A ladder of bounds on the lowest ¹Σ⁺, ³Σ⁺ and ³Π levels of BeH₃⁵⁺ (line, R = 2.5 bohr)

Two electrons move in the continuum around fixed nuclei: H(1), Be, H(2) and H(3) lie on a line in that order, with spacing R, where R = 2.5. In atomic units Ĥ = h₁ + h₂ + 1/r₁₂, with h = −∇²/2 − 1/r_H(1) − 4/r_Be − 1/r_H(2) − 1/r_H(3). Energies omit the nuclear repulsion, 1/2.5 + 2·4/2.5 + 1/5 + 4/5 + 1/7.5 ≈ 4.733. The point group is C∞v, of whose rotations about the z axis only multiples of 45° are used to sort the states. In each of the sectors ¹Σ⁺ (totally symmetric), ³Σ⁺ and ³Π (transforming like x), the levels are E₀ ≤ E₁ ≤ …, with each multiplet counted once. Enclose E₀.

Bounds are rounded outwards (lower ones and ρ down, upper ones up). Percentage gaps come from the printed numbers.

The simplest bound unites the centres. With the hydrogen-like g_A = −∇²/2 − 7/r_A, h = (1/7)g_H(1) + (4/7)g_Be + (1/7)g_H(2) + (1/7)g_H(3), so dropping the repulsion and filling each g's shells gives at least −49 for singlets (1s²) and −30.625 for triplets (1s 2s). The states of h below −1.58 are counted by the eigenvalues above 1 of its Birman–Schwinger kernel. Expanding that in 1540 Sturmians, with a bound on the rest, shows that eigenvalue number 16 is at most 0.958, so there are only 15: 7×σ + 3×π + δ. Gaussian orbitals |i⟩ approximate those, and 7×σ + 3×π + δ more, marked °, allow for correlation. Bounds on their residuals prove h ≥ Σ eᵢ|i⟩⟨i| − 1.58(1 − P), where P projects on all 30. These are the main ones used below, with their radius about the centre of charge, their mean inverse distance from each kind of centre (which shows where they sit) and their e:

orbital | √⟨r²⟩ | ⟨1/r_H(1)⟩ | ⟨1/r_Be⟩ | ⟨1/r_H(2)⟩ | ⟨1/r_H(3)⟩ | e
1σ | 0.835 | 0.40 | 4.00 | 0.40 | 0.20 | −9.003
2σ | 1.39 | 0.35 | 0.91 | 0.64 | 0.24 | −3.146
3σ | 2.03 | 0.57 | 0.96 | 0.34 | 0.18 | −3.026
1π | 1.50 | 0.38 | 1.02 | 0.38 | 0.20 | −2.954
4σ | 2.3 | 0.25 | 0.55 | 1.05 | 0.39 | −2.359
5σ | 3.1 | 1.07 | 0.56 | 0.27 | 0.17 | −2.129
2π | 2.4 | 0.32 | 0.49 | 0.47 | 0.24 | −1.868
3π | 3.1 | 0.38 | 0.51 | 0.29 | 0.18 | −1.681
4π° | 2.4 | 0.34 | 0.78 | 0.36 | 0.21 | −1.070

¹Σ⁺ has 14·15/2 (σ⊗σ) + 6·7/2 (π⊗π) + 2·3/2 (δ⊗δ) = 129 configurations. ³Σ⁺ has 14·13/2 (σ⊗σ) + 6·5/2 (π⊗π) + 2·1/2 (δ⊗δ) = 107 configurations. ³Π has 14·6 (σ⊗π) + 6·2 (π⊗δ) = 96 configurations. Without repulsion a configuration has its bare energy, the sum of its e. A state with an electron outside P is only known to lie above −9.003 − 1.58 = −10.583, a ceiling on every bound from these orbitals. Bazley's projection restores part of the repulsion: by Cauchy–Schwarz, 1/r₁₂ is at least the operator that is (Q r₁₂ Q)⁻¹ on a set Q of configurations and 0 elsewhere, so that replacement lowers every level.

Alone in Q, a configuration is lifted by 1/⟨r₁₂⟩, which is less than its true ⟨1/r₁₂⟩, while the others stay at their bare energies. The lowest few are:

sector | configuration | bare | ⟨r₁₂⟩ | bare + 1/⟨r₁₂⟩ | ⟨1/r₁₂⟩
¹Σ⁺ | (1σ)² | −9.003 − 9.003 = −18.006 | 0.5467 | −16.18 | 2.50
¹Σ⁺ | 1σ 2σ | −9.003 − 3.146 = −12.149 | 1.459 | −11.46 | 0.931
¹Σ⁺ | 1σ 3σ | −9.003 − 3.026 = −12.029 | 1.557 | −11.39 | 0.908
¹Σ⁺ | 1σ 4σ | −9.003 − 2.359 = −11.362 | 2.566 | −10.97 | 0.541
³Σ⁺ | 1σ 2σ | −9.003 − 3.146 = −12.149 | 1.512 | −11.49 | 0.815
³Σ⁺ | 1σ 3σ | −9.003 − 3.026 = −12.029 | 1.584 | −11.40 | 0.752
³Σ⁺ | 1σ 4σ | −9.003 − 2.359 = −11.362 | 2.577 | −10.97 | 0.491
³Σ⁺ | 1σ 5σ | −9.003 − 2.129 = −11.132 | 2.456 | −10.72 | 0.515
³Π | 1σ 1π | −9.003 − 2.954 = −11.957 | 1.316 | −11.20 | 0.919
³Π | 1σ 2π | −9.003 − 1.868 = −10.871 | 2.426 | −10.46 | 0.481
³Π | 1σ 3π | −9.003 − 1.681 = −10.684 | 2.735 | −10.32 | 0.475
³Π | 1σ 4π° | −9.003 − 1.070 = −10.073 | 2.081 | −9.59 | 0.723

With Q made of all configurations of the lowest orbitals (23 s in all), each sector's first two levels are bounded as follows:

orbitals | size of Q in ¹Σ⁺ | E₀ ≥ | E₁ ≥ | size of Q in ³Σ⁺ | E₀ ≥ | E₁ ≥ | size of Q in ³Π | E₀ ≥ | E₁ ≥
1 | 1 | −16.177 | −12.149 | 0 | −12.149 | −12.029 | 0 | −11.957 | −10.871
2 | 3 | −16.170 | −12.029 | 1 | −12.029 | −11.488 | 0 | −11.957 | −10.871
3 | 6 | −16.133 | −11.469 | 3 | −11.496 | −11.382 | 0 | −11.957 | −10.871
5 | 7 | −16.130 | −11.468 | 3 | −11.496 | −11.382 | 3 | −11.193 | −10.871
7 | 16 | −16.116 | −11.454 | 10 | −11.484 | −11.370 | 5 | −11.192 | −10.871
15 | 35 | −16.102 | −11.445 | 24 | −11.476 | −11.360 | 24 | −11.169 | ceiling
21 | 77 | −16.055 | −11.429 | 61 | −11.463 | −11.344 | 48 | −11.147 | ceiling
30 | 129 | −15.817 | −11.406 | 107 | −11.449 | −11.324 | 96 | −11.116 | ceiling

For a normalized ψ of K symmetrized correlated Gaussians, λ = ⟨Ĥ⟩ is an upper bound and r = (Ĥ − λ)ψ is the residual. If λ < ρ ≤ E₁, then (Ĥ − E₀)(Ĥ − ρ) ≥ 0, which gives Temple's E₀ ≥ λ − ‖r‖²/(ρ − λ). Even with half its kinetic energy, h is certified to stay above −19.7. So with T the electrons' kinetic energy and any s > 0, Ĥ + c ≥ (T + s)/2 for c = 39.4 + s/2. Dividing the product by Ĥ + c discounts the residual's short wavelengths, and gives the weighted bound E₀ ≥ λ − μ(ρ + c)/(ρ − λ) for a certified μ ≥ 2⟨r|(T + s)⁻¹|r⟩. Both norms are rounded up far enough to cover the rounding of λ.

¹Σ⁺ has ρ = −11.406, s = 10 and c = 44.4:

K | λ | ‖r‖² | μ | Temple's bound | weighted bound | seconds
2 | −15.318 | 119 | 0.709 | −45.8 | −21.298 | 0.08
4 | −15.566 | 83.2 | 0.198 | −35.6 | −17.137 | 0.2
8 | −15.646 | 39.4 | 0.0230 | −24.94 | −15.825 | 0.3
16 | −15.6550 | 13.1 | 0.00185 | −18.74 | −15.6694 | 0.7
32 | −15.65569 | 3.86 | 0.000157 | −16.564 | −15.65691 | 1.7
64 | −15.6557544 | 1.93 | 7.77×10⁻⁶ | −16.110 | −15.6558148 | 5.0
128 | −15.65575721 | 1.21 | 7.12×10⁻⁷ | −15.941 | −15.65576274 | 16

In the last row ρ − λ = 4.24975721, so the weighted bound subtracts 7.12×10⁻⁷·32.994/4.24975721 ≤ 0.00000553.

³Σ⁺ has ρ = −11.324, s = 10 and c = 44.4:

K | λ | ‖r‖² | μ | Temple's bound | weighted bound | seconds
4 | −11.338 | 35.6 | 0.0622 | −2554.2 | −158.290 | 0.2
8 | −11.397 | 24.9 | 0.0484 | −352.5 | −33.327 | 0.3
16 | −11.430 | 16.5 | 0.0179 | −167.1 | −17.016 | 0.7
32 | −11.4399 | 8.52 | 0.00312 | −85.0 | −12.3303 | 1.7
64 | −11.4416 | 4.69 | 0.000423 | −51.4 | −11.5606 | 4.8
128 | −11.4418 | 1.86 | 3.70×10⁻⁵ | −27.3 | −11.4522 | 15
256 | −11.44186 | 1.08 | 5.95×10⁻⁶ | −20.61 | −11.44353 | 54

In the last row ρ − λ = 0.11786, so the weighted bound subtracts 5.95×10⁻⁶·33.076/0.11786 ≤ 0.00167.

³Π has ρ = −10.583, s = 10 and c = 44.4 (its Gaussians also reach ³Φ, which Bazley's bound puts above −10.583):

K | λ | ‖r‖² | μ | Temple's bound | weighted bound | seconds
4 | −11.017 | 52.0 | 0.152 | −130.9 | −22.861 | 0.2
8 | −11.089 | 29.1 | 0.0267 | −68.6 | −12.874 | 0.5
16 | −11.102 | 15.7 | 0.00606 | −41.4 | −11.497 | 1.2
32 | −11.1057 | 6.45 | 0.000731 | −23.5 | −11.1530 | 3.1
64 | −11.10602 | 2.28 | 0.000122 | −15.47 | −11.11391 | 8.1
128 | −11.10606 | 1.80 | 3.16×10⁻⁵ | −14.55 | −11.10811 | 26
256 | −11.106075 | 1.20 | 9.24×10⁻⁶ | −13.41 | −11.106673 | 86

In the last row ρ − λ = 0.523075, so the weighted bound subtracts 9.24×10⁻⁶·33.817/0.523075 ≤ 0.000598.

Here are the lower bounds together. In brackets is each one's gap to the best upper bound, relative to the ionization energy (the ion's ground energy, from a separate trial function, less this level's upper bound: −9.000 + 15.655 = 6.655 for ¹Σ⁺, −9.000 + 11.441 = 2.441 for ³Σ⁺, −9.000 + 11.106 = 2.106 for ³Π).

method | ¹Σ⁺ | ³Σ⁺ | ³Π
united centres | −49 (501%) | −30.625 (786%) | −30.625 (927%)
bare | −18.006 (35%) | −12.149 (29%) | −11.957 (40%)
Bazley, one configuration | −16.177 (7.8%) | −12.029 (24%) | −11.198 (4.4%)
Bazley, 30 orbitals | −15.817 (2.4%) | −11.449 (0.29%) | −11.116 (0.47%)
Temple | −15.941 (4.3%) | −20.61 (376%) | −13.41 (109%)
weighted | −15.65576274 (0.000083%) | −11.44353 (0.068%) | −11.106673 (0.028%)
E₀ ∈ | [−15.65576274, −15.65575721] | [−11.44353, −11.44186] | [−11.106673, −11.106075]

³Σ⁺ − ¹Σ⁺ is in [4.21222721, 4.21390274], and the first row whose bound on ³Σ⁺ proves that order is "bare". ³Π − ¹Σ⁺ is in [4.54908421, 4.54968774], and the first row whose bound on ³Π proves that order is "bare". Adding at least 4.733 for the centres puts ¹Σ⁺ above −10.923, at least 2.674 above separated ground-state Be²⁺ + H⁺ + H⁺ + H⁺ (at most −(4 − 5/16)² ≤ −13.597, by a screened 1s² trial function). Adding at least 4.733 for the centres puts ³Σ⁺ above −6.711, at least 1.789 above separated ground-state Be³⁺ + H + H⁺ + H⁺ (−8 − 1/2 = −8.5). The lowest triplet is ³Σ⁺, as the same methods give ³Π ≥ −11.106673 and at least −10.583 in every other sector. The last trial functions have these means, which are not bounds (Σ runs over the electrons, and equivalent centres are averaged):

state | kinetic energy | r₁₂ | 1/r₁₂ | Σ1/r_H(1) | Σ1/r_Be | Σ1/r_H(2) | Σ1/r_H(3)
¹Σ⁺ | 13.655 | 0.619 | 2.191 | 0.800 | 7.375 | 0.800 | 0.400
³Σ⁺ | 9.040 | 2.00 | 0.603 | 0.653 | 4.663 | 1.281 | 0.498
³Π | 9.295 | 1.57 | 0.773 | 0.764 | 4.808 | 0.778 | 0.399